A particle in a polyiamond of 28 triangles

·· ·· ▼A ▲B ▼C ▲D ▼E ▲F
·· ▼G ▲H ▼I ▲J ▼K ▲L ··
▼M ▲N ▼O ▲P ▼Q ▲R ▼S ▲T
▲U ▼V ▲W ▼X ▲Y ▼Z ▲a ▼b

These equilateral triangles of side 1 are joined along their common edges. Bound the lowest eigenvalue λ₁ of the continuum −∇² with hard walls. How fast do the bounds converge?

Bounds are rounded outwards (lower ones down, upper ones up), and the tabulated levels μ are rounded down. Gaps and errors come from the printed numbers.

The area is 7√3, so Faber–Krahn gives λ₁ ≥ 1.498. Along the three lattice directions, chord lengths ℓ are at most (4, 4, 4) in Q; (4, 4, 3) in B, C, D, I, J, K, O, P, R, S, X and Z; (4, 3, 3) in H, L and Y. Each chord costs at least π²/ℓ², |∇ψ|² is 2/3 of the three squared derivatives' sum, and no triangle, listed or not, has a smaller Σ1/ℓ² than the first, so λ₁ ≥ (2π²/3)(1/16 + 1/16 + 1/16) ≥ 1.233.

Crouzeix–Raviart functions are linear on each triangle and match only at edge midpoints. Their lowest level μ obeys μu = 16u − 4s, where s sums u over the other edges of an edge's two triangles. By Collatz–Wielandt, the largest s/u for any positive u on the 33 inner edges bounds μ from below:

edge | u | s | s/u ≤
AB | 25 | 31 + 57 = 88 | 3.520
BC | 31 | 25 + 57 + 29 = 111 | 3.581
BI | 57 | 25 + 31 + 68 + 81 = 205 | 3.597
CD | 29 | 31 + 24 + 48 = 103 | 3.552
DE | 24 | 29 + 48 + 7 = 84 | 3.500
DK | 48 | 29 + 24 + 74 + 45 = 172 | 3.584
EF | 7 | 24 | 3.429
GH | 38 | 68 + 68 = 136 | 3.579
HI | 68 | 57 + 38 + 68 + 81 = 244 | 3.589
HO | 68 | 38 + 68 + 59 + 79 = 244 | 3.589
IJ | 81 | 57 + 68 + 74 + 91 = 290 | 3.581
JK | 74 | 48 + 81 + 91 + 45 = 265 | 3.582
JQ | 91 | 81 + 74 + 89 + 82 = 326 | 3.583
KL | 45 | 48 + 74 + 37 = 159 | 3.534
LS | 37 | 45 + 58 + 30 = 133 | 3.595
MN | 27 | 59 + 37 = 96 | 3.556
NO | 59 | 68 + 27 + 37 + 79 = 211 | 3.577
NV | 37 | 27 + 59 + 18 + 26 = 130 | 3.514
OP | 79 | 68 + 59 + 89 + 68 = 284 | 3.595
PQ | 89 | 91 + 79 + 68 + 82 = 320 | 3.596
PX | 68 | 79 + 89 + 37 + 39 = 244 | 3.589
QR | 82 | 91 + 89 + 58 + 57 = 295 | 3.598
RS | 58 | 37 + 82 + 57 + 30 = 206 | 3.552
RZ | 57 | 82 + 58 + 35 + 29 = 204 | 3.579
ST | 30 | 37 + 58 + 12 = 107 | 3.567
Tb | 12 | 30 + 12 = 42 | 3.500
UV | 18 | 37 + 26 = 63 | 3.500
VW | 26 | 37 + 18 + 37 = 92 | 3.539
WX | 37 | 68 + 26 + 39 = 133 | 3.595
XY | 39 | 68 + 37 + 35 = 140 | 3.590
YZ | 35 | 57 + 39 + 29 = 125 | 3.572
Za | 29 | 57 + 35 + 12 = 104 | 3.587
ab | 12 | 12 + 29 = 41 | 3.417

So μ ≥ 16 − 4×295/82 = 66/41, from QR. Liu's bound 1/λ₁ ≤ 1/μ + (0.1893h)² allows for what such functions miss on triangles of side h. With h = 1 it gives λ₁ ≥ 1.521. From above, take a continuous piecewise linear ψ with these values on the lattice with h = 1/2, where dots lie on the wall:

         ·   ·   ·   ·   ·   ·   ·
           ·   3   5   5   3   1   ·
     ·   ·   ·   9  11   8   ·   ·   ·
       ·   4  11  16  16   9   ·
 ·   ·   ·  11  18  20  17   9   ·
   ·   3   9  16  20  19  14   7   ·
     ·   6  11  15  17  14  10   4   ·
   ·   2   5   8   9   9   7   4   ·
 ·   ·   ·   ·   ·   ·   ·   ·   ·

With Σψ² = 4935 and Σψψ′ = 12986 over neighbouring pairs, λ₁ ≤ 32(14805 − 12986)/(14805 + 12986) ≤ 2.095. On finer meshes, the same two methods give:

h | edges | μ | lower | upper | gap/upper | time
1/2 | 150 | 1.83948 | 1.8096 | 2.0848 | 13% | 20 ms
1/4 | 636 | 1.90048 | 1.89242 | 1.99165 | 5.0% | 40 ms
1/8 | 2616 | 1.924379 | 1.92230 | 1.96026 | 1.9% | 80 ms
1/16 | 10608 | 1.93408 | 1.93355 | 1.94874 | 0.78% | 1.1 s (also bounding λ₂ to λ₅)

Given λ₂ ≥ 4.49 from the last mesh, Lehmann–Goerisch with 2145 quartic functions narrows this to 1.941076 ≤ λ₁ ≤ 1.941136.

Against λ₁ ≈ 1.94111, halving h divides the lower bound's error by 2.70, 2.59 and 2.49 in turn, and the upper bound's by 2.84, 2.64 and 2.51. The widest corners are 300°, where ψ grows as r^(3/5), so the factor should tend to 2^(6/5) = 2.30 rather than 4.